Is there a gap in a chain of 4 species with biased exchange?

Each site of an infinite chain has the states |0⟩, |1⟩, |2⟩, |3⟩, and H = Σhᵢ, where hᵢ acts on 2 consecutive sites as P₁ + P₂ + P₃ + P₄ + P₅ + P₆ + P₇, with orthogonal projectors on
P₁: |01⟩ − 2|10⟩
P₂: |02⟩ − 4|20⟩
P₃: 2|03⟩ − 3|30⟩
P₄: |12⟩ − 2|21⟩
P₅: |13⟩ − 3|31⟩
P₆: |23⟩ − 2|32⟩
P₇: the span of |22⟩, |33⟩
Bound Δ, the infimum of the positive spectrum over all finite defects and domain walls between zero-energy states.

All bounds are rounded outwards (lower ones down, upper ones up). The factor after “at least” comes from the printed bounds, and is rounded down.

The moves conserve the counts N(1), N(2) and N(3). Up to period 3, the repeating patterns on which no term acts are 0 and 1.

Upper bounds. H maps a finite defect in such patterns only to other shapes and positions of it, and any positive level among these is at least Δ (z is the Bloch phase per step, tried at ±1). A search of hundreds of defects for low levels gave these examples:
- …000 2 000… only hops, in steps of 1. On it 17H = 17 − 4z − 4z⁻¹. At z = 1 this is 9/17.
- …000 1 000… only hops, in steps of 1. On it 5H = 5 − 2z − 2z⁻¹. At z = 1 this is 1/5.
- …000 3 000… only hops, in steps of 1. On it 13H = 13 − 6z − 6z⁻¹. At z = 1 this is 1/13.

On 3 sites, h₁+h₂ splits the strings on which it acts into connected classes. Those with the lowest nonzero levels are:
001 010 100 (and 2 more with this spectrum): [[1,−2,0], [−2,5,−2], [0,−2,4]]/5, eigenvalues 0, 3/5, 7/5
003 030 300: [[4,−6,0], [−6,13,−6], [0,−6,9]]/13, eigenvalues 0, 7/13, 19/13
013 031 103 130 301 310: [[39,−39,−52,0,0,0], [−39,157,0,0,−60,0], [−52,0,144,−60,0,0], [0,0,−60,103,0,−39], [0,−60,0,0,116,−52], [0,0,0,−39,−52,221]]/130, characteristic polynomial x(x − 2)(650x² − 1300x + 497)², eigenvalues 0, 0.515 (×2), 1.49 (×2), 2
023 032 203 230 302 320: [[286,−442,−260,0,0,0], [−442,1224,0,0,−510,0], [−260,0,1380,−510,0,0], [0,0,−510,986,0,−442], [0,−510,0,0,830,−260], [0,0,0,−442,−260,1924]]/1105, characteristic polynomial x(x − 2)(221x² − 442x + 168)², eigenvalues 0, 0.510 (×2), 1.49 (×2), 2
033 303 330: [[17,−6,0], [−6,13,−6], [0,−6,22]]/13, eigenvalues 7/13, 19/13, 2
122 212 221 (and 2 more with this spectrum): [[6,−2,0], [−2,5,−2], [0,−2,9]]/5, eigenvalues 3/5, 7/5, 2

Lower bounds. Let εₘ be the least nonzero level of m consecutive terms with open ends. Terms more than 1 apart commute, so their products are ≥ 0, and ‖h‖ ≤ 1. Squaring the block and adding its translates, as Knabe did, then gives Δ ≥ (mεₘ − 1)/(m − 1). Gosset and Mozgunov's weights j(m + 1 − j) on the terms give (35/32)(ε₅ − 1/7) at m = 5. A semidefinite program also finds a γ for which H² − γH splits into positive m-term pieces and positive distant products, so Δ ≥ γ.
m | largest matrix | εₘ ≥ | in the class of | Knabe | Gosset–Mozgunov | unknowns in the program | γ | seconds
2 | 6 | 0.5102 | 023 | 0.0204 | 0.0204 | 8 | 0.0769230 | 0.08
3 | 24 | 0.3259 | 0023 | none | 0.0359 | – | not run | 0.03
4 | 60 | 0.2382 | 00013 | none | 0.0454 | – | not run | 0.08
5 | 180 | 0.1896 | 000013 | none | 0.0511 | – | not run | 0.4

A short certificate, checked exactly, is M = {h₁,h₂} + ΣᵢΣ_P aᵢ(P) Pᵢ ≥ 0, where h = ΣP:
projector | a₁, a₂ | 1 − Σa
P₁, P₂ | 2/3, 10/39 | 1/13
P₃ | 6/13, 6/13 | 1/13
P₄ | 1/2, 11/26 | 1/13
P₅, P₆, P₇ | 1/3, 23/39 | 1/13
The anticommutators have total weight 1 at distance 1, as in H², and farther terms commute and have products ≥ 0. So the translates of M add up to at most H² − (1/13)H, and Δ ≥ 1/13. On the tightest classes of connected states on which a term acts, M is
001 010 100 (and 1 more with this spectrum): [[50,−178,156], [−178,642,−572], [156,−572,520]]/975, characteristic polynomial x(24375x² − 30300x + 224), eigenvalues 0, 0.00744, 1.24
003 030 300: [[24,−60,36], [−60,150,−90], [36,−90,54]]/169, eigenvalues 0 (×2), 228/169
012 021 102 120 201 210: eigenvalues 0, 0.0884, 0.174, 0.975, 1.04, …
013 031 103 130 301 310: eigenvalues 0, 0.00436, 0.0248, 1.45, 1.53, …
023 032 203 230 302 320: eigenvalues 0, 0.0107, 0.0126, 1.49, 1.51, …
033 303 330: [[683,−414,108], [−414,450,−504], [108,−504,1033]]/507, eigenvalues 0.0130, 1.39, 2.87
112 121 211: [[55,−162,104], [−162,493,−338], [104,−338,260]]/650, characteristic polynomial x(32500x² − 40400x + 1407), eigenvalues 0, 0.0359, 1.21
122 212 221: [[2125,−1326,312], [−1326,1569,−1734], [312,−1734,4430]]/1950, eigenvalues 0.0699, 1.29, 2.81
123 132 213 231 312 321: [[581,−694,−624,234,234,0], [−694,1297,312,0,−780,234], [−624,312,1207,−930,0,234], [234,0,−930,1867,312,−1586], [234,−780,0,312,1452,−1656], [0,234,234,−1586,−1656,3676]]/1950, eigenvalues 0, 0.0828, 0.144, 1.04, 1.11, …
223 232 322 (and 1 more with this spectrum): [[830,−698,156], [−698,837,−832], [156,−832,2395]]/975, characteristic polynomial (13x − 38)(24375x² − 30300x + 749), eigenvalues 0.0252, 1.22, 38/13

The certificate meets the last defect's level, so Δ = 1/13 exactly. The level ε₅ exceeds Δ by a factor of at least 2.4.